Frustrating spins 1/2 on an 11-site fragment of the kagome lattice

All 11 sites have spin s = 1/2. H = Σ J Sᵢ·Sⱼ over 14 bonds:
J = 4 on 1–2, 2–5, 3–4, 3–5
J = 1 on 5–7, 5–8, 6–7, 7–10, 8–9, 8–11
J = x on 2–3, 6–10, 7–8, 9–11
As x rises from 0, bound the first point x* at which the ground state's total spin changes.

Bounds are rounded outwards (lower ones down, upper ones up), and the intercepts and slopes of the states' lines are rounded up. Percentages come from the printed bounds.

Write H = A + xB. For x ≤ 0, Lieb–Mattis applies to the sublattices {1,4,5,6,9,10,11} and {2,3,7,8}, of spins 7×1/2 = 7/2 and 4×1/2 = 2, so S = 3/2. Let E be the lowest energy with S = 3/2, and F that of the other 5 sectors. Certified diagonalization (<0.1 s) gives, at x = 0:
S | multiplets | energy ≥ | slope ⟨B⟩ ≤
1/2 | 132 | −9.835 | 0.594
3/2 | 165 | −9.954 | 0.713
5/2 | 110 | −8.290 | 0.883
7/2 | 44 | −6.496 | 0.906
9/2 | 10 | −2.225 | 1.001
The one sector left out has energy ≥ 5.499.

Split B into solvable pieces:
  S₂·S₃ ≥ −(1/2)×(1/2 + 1) = −0.75
  S₆·S₁₀ ≥ −(1/2)×(1/2 + 1) = −0.75; likewise S₉·S₁₁
  S₇·S₈ ≥ −(1/2)×(1/2 + 1) = −0.75
So B ≥ −0.75 − 2×0.75 − 0.75 = −3. By Weyl, F ≥ −9.835 − 3x while E's state at x = 0 gives E ≤ −9.953 + 0.713x, so x* ≥ 0.118/3.713 ≥ 0.0317.

E and F are concave, so they lie above their chords and below their states' lines ⟨A⟩ + x⟨B⟩. The spin holds while one of E's lines is under F's chords, and has changed once one of F's lines is under E's chords. A coarse scan first finds the spin changed at x = 1, so start there.
x = 1: E ≥ −9.331 with line −8.526 − 0.803x, and F ≥ −9.839 (S = 1/2) with line −7.696 − 2.142x.
  −9.953 + 0.713x minus F's chord is −0.118 at 0 and 0.599 at 1, so x* ≥ 1×0.118/0.717 ≥ 0.16.
  −7.696 − 2.142x minus E's chord is 2.258 at 0 and −0.507 at 1, so x* ≤ 1×2.258/2.765 ≤ 0.82.
x = 0.5: E ≥ −9.616 with line −9.931 + 0.633x, and F ≥ −9.56 (S = 1/2) with line −9.811 + 0.503x.
  [0, 0.5] is safe: at worst, at 0.5, −9.614 < −9.560.
  −9.931 + 0.633x minus F's chord is −0.0545 at 0.5 and 0.541 at 1, so x* ≥ 0.5 + 0.5×0.0545/0.5955 ≥ 0.54.
x = 0.7: E ≥ −9.494 with line −9.907 + 0.592x, and F ≥ −9.465 (S = 1/2) with line −9.172 − 0.417x.
  [0.5, 0.7] is safe: at worst, at 0.7, −9.492 < −9.465.
  −9.907 + 0.592x minus F's chord is −0.0276 at 0.7 and 0.524 at 1, so x* ≥ 0.7 + 0.3×0.0276/0.5516 ≥ 0.715.
  −9.172 − 0.417x minus E's chord is 0.0301 at 0.7 and −0.258 at 1, so x* ≤ 0.7 + 0.3×0.0301/0.2881 ≤ 0.732.
x = 0.74: E ≥ −9.4697 with line −9.9013 + 0.5834x, and F ≥ −9.4821 (S = 1/2) with line −9.1618 − 0.4325x.
  −9.9013 + 0.5834x minus F's chord is −0.02792 at 0.7 and 0.012516 at 0.74, so x* ≥ 0.7 + 0.04×0.02792/0.040436 ≥ 0.7276.
  −9.1618 − 0.4325x minus E's chord is 0.02945 at 0.7 and −0.01215 at 0.74, so x* ≤ 0.7 + 0.04×0.02945/0.0416 ≤ 0.7284.

So 0.7276 ≤ x* ≤ 0.7284. The width is 0.11% of the lower end, and Weyl's bound reached 4.4% of that end. To first order in x, S = 1/2 would cross at (−9.835 + 9.954)/(0.713 − 0.594) ≈ 1.00. Classical spins start to cant near 0.500. Further diagonalization finds a ground state with S = 1/2 at x = 0.73, 1, 1.5, 2, 3, 5 and 10.